Is there a complete gap above band 1 of a body-centred tetragonal lattice with space group I4mm?

An atom in the infinite continuum has H = −∇² + V with

V = −1.5 (cos x cos z + cos y cos z) + 1.5 sin 2z.

The coordinates are the phases bᵢ·r of the conventional cell's reciprocal basis, so ∇² = ∂x² + ∂y² + 0.75∂z², with energies in units of ħ²b₁²/2m. Reciprocal vectors G = (h, j, l) have integer entries with h + j + l even, and |G|² = h² + j² + 0.75l². Bound Δ = min E₂(k) − max E₁(k), over the whole Brillouin zone of the primitive cell.

Bounds are rounded outwards (lower ones down, upper ones up), and squared distances are rounded up. Percentages and bounds on Δ come from the printed numbers, unless marked “before rounding” or “by slope”.

Term by term V ≥ −(1.5×2 + 1.5×1) = −4.5, and subdividing the cell proves V ≥ v = −3.9. Treated as separate oscillators (uncertified), the wells give Δ ≈ 1.6.

well at (in units of π) | per primitive cell | V | curvatures κ | quanta √(2κ) | lowest level
(0, 0, 11/6) | 1 | −3.90 | 1.30, 1.30, 5.85 | 1.61, 1.61, 3.42 | −0.58

Symmetry and time reversal leave 1/16 of the zone, a polyhedron with corners Γ = (0, 0, 0), (1/2, 1/2, 0), (1/2, 1/2, 1/2), (0, 0, 1), (7/8, 0, 0), (1/8, 0, 1), (7/8, 1/8, 0) and (1/8, 1/8, 1), where |k|² ≤ 25/32. Plane waves up to a cutoff give upper bounds. On the rest H(k) ≥ d(G) = (|G| − |k|max)² − 3.9. If every d exceeds 0.5, subtracting Σ V|G⟩⟨G|V/(d − 0.5) over them (Schur) gives a lower matrix, whose levels below 0.5 are lower bounds at every k. Where a coarse search puts the edges, the two matrices give:

G² up to | waves | least d | E₁ at (1/2, 1/2, 1/2) | E₂ at (1/2, 1/2, 0)
5 | 27 | (√5.75 − 0.884)² − 3.9 ≈ −1.6 | ≤ −0.791, no lower bound | ≤ 0.060, no lower bound
8 | 63 | (√9.75 − 0.884)² − 3.9 ≈ 1.1 | [−1.050, −0.947] | [−0.162, −0.061]
14 | 145 | (√15.75 − 0.884)² − 3.9 ≈ 5.6 | [−0.9697, −0.9657] | [−0.07927, −0.07862]
23.75 | 305 | (√25.75 − 0.884)² − 3.9 ≈ 13.7 | [−0.967526, −0.967470] | [−0.078912, −0.078896]

With 305 waves, the symmetry points and corners show that Δ ≤ −0.078 + 0.968 = 0.89:

k | levels for V = 0 | E₁ | E₂
Γ | 0, 7/4 (×8) | [−1.064, −1.063] | [0.384, 0.385]
(1/2, 0, 1/2) | 7/16 (×2) | [−0.996, −0.995] | [−0.031, −0.030]
(1/2, 1/2, 0) | 1/2 (×2) | [−0.969, −0.968] | [−0.079, −0.078]
(1/2, 1/2, 1/2) | 11/16 (×4) | [−0.968, −0.967] | [0.014, 0.015]
(0, 0, 1) | 3/4 (×2) | [−0.983, −0.981] | [0.238, 0.239]
(7/8, 0, 0) | 0.77 (×3) | [−0.982, −0.981] | [0.161, 0.162]
(7/8, 1/8, 0) | 25/32 (×4) | [−0.980, −0.979] | [0.149, 0.150]

In between, use that H(k) − |k|² is affine in k. Cut the domain into five cells and freeze the lowest state of each centre. Its energy is at least E₁ and convex in k, so the corners prove E₁ ≤ −0.602:

corners | top Ritz value there
Γ, (0, 0, 1), (1/8, 0, 1), (1/8, 1/8, 1) | −0.637, −0.920, −0.918, −0.909
Γ, (1/2, 1/2, 0), (1/2, 1/2, 1/2), (7/8, 1/8, 0) | −0.751, −0.898, −0.801, −0.755
Γ, (1/2, 1/2, 1/2), (1/8, 0, 1), (1/8, 1/8, 1) | −0.721, −0.744, −0.841, −0.857
Γ, (1/2, 1/2, 1/2), (7/8, 0, 0), (1/8, 0, 1) | −0.809, −0.789, −0.602, −0.636
Γ, (1/2, 1/2, 1/2), (7/8, 0, 0), (7/8, 1/8, 0) | −0.686, −0.743, −0.834, −0.849

For E₂, cut the domain afresh, and in each cell add to the lower matrix a large multiple of the projector on the centre's lowest state. That has rank one, so the least eigenvalue μ is still at most E₂. For any point c, μ − |k − c|² is concave in k, so its least value at the corners bounds the whole cell. With rounded entries this gives E₂ ≥ −0.344:

corners | μ there | c | squared distance to c | least difference
Γ, (0, 0, 1), (1/8, 0, 1), (1/8, 1/8, 1) | 0.378, 0.234, 0.156, 0.149 | (0.08, 0.08, 0.65) | 0.330, 0.105, 0.101, 0.096 | 0.048
Γ, (1/2, 1/2, 0), (1/2, 1/2, 1/2), (7/8, 1/8, 0) | 0.133, −0.122, −0.047, −0.020 | (0.5, 0.26, 0.15) | 0.335, 0.075, 0.150, 0.176 | −0.202
Γ, (1/2, 1/2, 1/2), (1/8, 0, 1), (1/8, 1/8, 1) | 0.322, −0.159, 0.157, 0.149 | (0.39, 0.36, 0.56) | 0.517, 0.035, 0.346, 0.271 | −0.195
Γ, (1/2, 1/2, 1/2), (7/8, 0, 0), (1/8, 0, 1) | 0.246, −0.131, −0.109, 0.105 | (0.56, 0.05, 0.42) | 0.449, 0.211, 0.235, 0.445 | −0.344
Γ, (1/2, 1/2, 1/2), (7/8, 0, 0), (7/8, 1/8, 0) | 0.077, −0.093, 0.039, 0.052 | (0.46, 0.23, 0.23) | 0.305, 0.130, 0.265, 0.223 | −0.228

Conversely, E₁ ≥ −0.967526 at (1/2, 1/2, 1/2) and E₂ ≤ −0.078896 at (1/2, 1/2, 0), so Δ ≤ 0.888630. The slack is the distance to that, as a share of its size. Now bisect the worst cell repeatedly, each half keeping its parent's bound if that is better. Here the corner values and distances aren't rounded. For comparison, the last column uses only that √(E + 3.9) has slope at most 1 in k, with at least as many cells.

cells | max E₁ ≤ | min E₂ ≥ | Δ ≥ | slack | time | Δ ≥, by slope
5 + 5 | −0.602 | −0.341 | 0.261 | 71% | 1.3 s | −3.686
8 + 8 | −0.721 | −0.225 | 0.496 | 44% | 2.7 s | −3.292
40 + 40 | −0.839 | −0.132 | 0.707 | 20% | 18 s | −1.535
200 + 200 | −0.942 | −0.079 | 0.863 | 2.9% | 79 s | −0.417
800 + 200 | −0.9643 | −0.0790 | 0.8853 | 0.37% | 100 s | 0.153

So 0.8853 ≤ Δ ≤ 0.888630, and the gap is complete. Before rounding, the cutoff's uncertainty in the two levels behind the upper bound makes up 2.2% of this interval. Discarding the cells whose bounds rule them out puts the minimum within 0.028 of (1/2, 1/2, 0), up to symmetry. The oscillator estimate is about 1.8 times the gap.

The same proof at other depths gives:

V scaled by | max E₁ | min E₂ | Δ
0.25 | [0.453, 0.482] | [0.457, 0.464] | [−0.025, 0.011]
0.5 | [0.040, 0.078] | [0.354, 0.356] | [0.276, 0.316]
0.75 | [−0.428, −0.402] | [0.173, 0.174] | [0.575, 0.602]
1 | [−0.967526, −0.9643] | [−0.0790, −0.078896] | [0.8853, 0.888630]